Two qubits with antisymmetric exchange, and one mode with longitudinal coupling

With Pauli matrices X, Y, Z and an untruncated oscillator a, in units of a's quantum,
H = Z₁ + Z₂ + 0.5(X₁Z₂ − Z₁X₂) + a†a + 0.8(Z₁ + Z₂)(a + a†).
Bound the ground energy E from below, by sums of squares and by constraints on the ground state's moments.

Bounds are rounded outwards (lower ones down, upper ones up). Gaps and percentages come from the printed numbers.

H is real. A Ritz state with up to 16 quanta gives E ≤ −4.63364637, which is S ≈ 2.40 below the uncoupled level at −2.236. Dropping the square A†A with A = 0.8(Z₁ + Z₂) + a leaves −1.28 + Z₁ + Z₂ + 0.5(X₁Z₂ − Z₁X₂) − 1.28Z₁Z₂, so E ≥ −4.6700, a gap of 0.015 S.

Any other squares A†A may be dropped too, if what remains acts on the qubits alone. Letting A combine a, a† and qubit operators of the same symmetry gives −4.6350, closing 96% of that gap. Further terms in A, the best pair first, with the runners-up in brackets:
Z₁Z₂a and Z₁Z₂a†: −4.633660, 99.96% closed (in their place, the pair with Z₁a would reach about −4.633667 and that with Z₂a −4.633667).

Allowing every A that is linear in the oscillator is the same as minimizing ⟨H⟩ over moments of degree 2 with all ⟨A†A⟩ ≥ 0, and gives −4.63364648. An eigenstate also has ⟨[H, O]⟩ = 0.
A ground state has ⟨O†[H, O]⟩ ≥ 0 as well, since O cannot lower its energy. One case limits the fourth moment:
O = a²: ⟨1.6(Z₁a†²a + Z₂a†²a) + 2a†²a²⟩ ≤ 0.

In the table O runs over the products whose commutator fits the degree, and ⟨Oᵢ†[H, Oⱼ]⟩ is a positive matrix. A row keeps the bound from a subset of its constraints if that came out higher.
constraints | moments | lower bound | gap/S | time
degree 2: squares | 51 | −4.63364648 | 4.6e-8 | 20 ms
and [H, O] | 51 | −4.63364642 | 2.1e-8 | 20 ms
and O†[H, O] | 51 | −4.63364642* | 2.1e-8 | 50 ms
degree 4: squares alone | 125 | −4.63364648 | 4.6e-8 | 40 ms
and O†[H, O] for O = a² | 125 | −4.63364641 | 1.7e-8 | 60 ms
and [H, O] | 125 | −4.63364641 | 1.7e-8 | 60 ms
and O†[H, O] | 125 | −4.63364641* | 1.7e-8 | 0.3 s
*Proved, but the solver was too inaccurate to tell whether these constraints give more.
Squares of degree 4 alone gain nothing, as their quartic terms cannot cancel. The solver's residuals are bounded with the ground state's ‖aᵏψ‖ ≤ 1.6ᵏ, which follows from taking those powers for O. Maximizing ⟨H⟩ under the last row's constraints gives E ≤ −4.6336463 with no trial state.

With ⟨H⟩ held below the Ritz bound, the sixth row encloses these moments of the equal mixture of ground states:
moment | first row's optimum (uncertified) | proved
⟨Z₁⟩ | −0.989 | [−0.9886, −0.9885]
⟨Z₂⟩ | −0.989 | [−0.9886, −0.9885]
⟨X₁Z₂⟩ | −0.147 | [−0.1471, −0.1470]
⟨Z₁X₂⟩ | 0.147 | [0.1470, 0.1471]
⟨Z₁a⟩ | −1.566 | [−1.5663, −1.5662]
⟨Z₂a⟩ | −1.566 | [−1.5663, −1.5662]
⟨a²⟩ | 2.506 | [2.5059, 2.5060]
⟨a†a⟩ | 2.502 | [2.5024, 2.5025]